Exactly solvable pieces for the spin-1/2 Heisenberg model on the doubly decorated CdSO₄ net, J = (1, 1, 1/4, 1)

Spins 1/2 sit on the infinite CdSO₄ net with two extra sites in a row on every bond. Its 3D cell has ten sites (A1, A2, B1 to B4, C1 to C4), and B2(1,0,0) is B2 shifted by (1,0,0) cells. Each cell's twelve bonds form four symmetry classes:
class 1, J₁ = 1: A1–B1, A1–B2, A2–B3, A2–B4 (making three-site paths)
class 2, J₂ = 1: B1–B2(1,0,0), B3–B4(0,1,0) (making dimers)
class 3, J₃ = 1/4: A1–C1, A1–C2, A2–C3, A2–C4 (making three-site paths)
class 4, J₄ = 1: C1–C4(0,0,1), C2–C3 (making dimers)
H = Σ J Sᵢ·Sⱼ counts each bond once, with ħ = 1. Bound the ground-state energy per site, e.

Decimal bounds are rounded outwards (lower ones down, upper ones up). Gaps and percentages come from the printed numbers.

Let cₖ be the mean of ⟨S·S⟩ over class k. The classes have 2/5, 1/5, 2/5 and 1/5 bonds per site, so e = (2/5)c₁ + (1/5)c₂ + (1/10)c₃ + (1/5)c₄. An operator inequality on a small piece, averaged over its symmetry copies, constrains c₁, c₂, c₃ and c₄ in any state. Minimizing e under such constraints gives a lower bound. A piece's sites are numbered as listed, and a sum of spins shares its letter with its quantum number.

Single bonds allow −3/4 ≤ c₁, c₂, c₃, c₄ ≤ 1/4, so e ≥ −27/40, with the optimum c = (−3/4, −3/4, −3/4, −3/4).

Stars.
(a) On the two-arm star {A1, B1, B2}, K = S₂+S₃ and T = S₁+K give S₁·K = (1/2)T(T+1) − (1/2)K(K+1) − 3/8, with minimum −1 at (K, T) = (1, 1/2) (next 0 at (0, 1/2), then 1/2 at (1, 3/2)). Its two bonds of class 1 give 2c₁ ≥ −1, which the last optimum's −3/2 violates.
(b) The two-arm star {B1, A1, B2(1,0,0)} has the levels of (a). Its bonds 1–2 (class 1) and 1–3 (class 2) give c₁ + c₂ ≥ −1, which the last optimum's −3/2 violates.
(c) The two-arm star {C1, A1, C4(0,0,1)} has the levels of (a). Its bonds 1–2 (class 3) and 1–3 (class 4) give c₃ + c₄ ≥ −1, which the last optimum's −3/2 violates.
By c₄ ≥ −3/4, (a), (b) and (c), e = (1/10)c₄ + (1/10)(2c₁) + (1/5)(c₁ + c₂) + (1/10)(c₃ + c₄) ≥ −3/40 − 1/10 − 1/5 − 1/10 = −19/40, now at c = (−1/2, −1/2, −1/4, −3/4).

Trial states give upper bounds.
Put A2, B1, B2, C1 and C2 down and A1, B3, B4, C3 and C4 up, reversing with each step along the first or second axis. Then 4 of 4, 2 of 2, 4 of 4 and 2 of 2 bonds are antiparallel, so c = (−1/4, −1/4, −1/4, −1/4) and e ≤ −9/40 = −0.225.
On each antiparallel bond of class 1, 2 or 4, with i up and j down, now apply exp(−2iθ SˣᵢSʸⱼ), and write s = sin θ, u = cos θ. These gates commute, and a partner of spin S shortens a site's mean spin by u^(2S). Summing 2S over a site's partners gives m = 2 (A1, A2, B1, B2, B3, B4) and 1 (C1, C2, C3, C4). With g = uᵐ⁻¹, a gated bond's ⟨S·S⟩ is multiplied by gᵢgⱼ + s(gᵢ + gⱼ), and any other's by u^(2S) for each partner that its ends don't share:
  c₁ = −(1/4)u² − (1/2)su
  c₂ = −(1/4)u² − (1/2)su
  c₃ = −(1/4)u³
  c₄ = −1/4 − (1/2)s
At s = 0.59, c ≈ (−0.4012, −0.4012, −0.1316, −0.545) and e ≤ −0.3628.
Or isolate the two-arm stars {A1, B1, B2} and {A2, B3, B4} and the bonds {C1, C4(0,0,1)} and {C2, C3}, repeated in every cell. Rotation-averaged ground states make all other bonds vanish. On {A1, B1, B2}, the levels are those of (a). So e ≤ (−2 × 1 − 2 × 3/4)/10 = −7/20 = −0.35.

Each row keeps the pieces above it, except in the last column. Gaps run from the exact fractions above to the −0.3628 of the gated state, relative to its magnitude.
pieces added | inequalities kept for these pieces (the strongest for each left side) | e ≥ | gap | e ≥ from these and single bonds
single bonds | 8 | −0.6750 | 86% | −0.6750
stars | 7 | −0.4750 | 31% | −0.4750
Of the inequalities kept in all rows together, four aren't printed above, as no bound in the table needs them.

So −0.4750 ≤ e ≤ −0.3628. The gated state leaves slack 0.2050 in c₄ ≥ −3/4, 0.1976 in (a), 0.1976 in (b) and 0.3234 in (c). Multiplied by 1/10, 1/10, 1/5 and 1/10, that is 18%, 18%, 35% and 29% of the gap of 0.1122. With e ≤ −0.3628, the inequalities above force −0.500 ≤ c₁ ≤ −0.094; c₂ ≤ 0.061; c₄ ≤ 0.061.

Varying J₃ alone also uses:
  2c₃ ≥ −1, from equal weights on the two-arm star {A1, C1, C2}
  2c₁ + 2c₃ ≥ −3/2, from equal weights on the four-arm star {A1, B1, B2, C1, C2}
The bound is then a broken line:
J₃ | optimal c | e ≥
0 to 1 | (−1/2, −1/2, −1/4, −3/4) | −9/20 − (1/10)J₃
1 to 2 | (−1/4, −3/4, −1/2, −1/2) | −7/20 − (1/5)J₃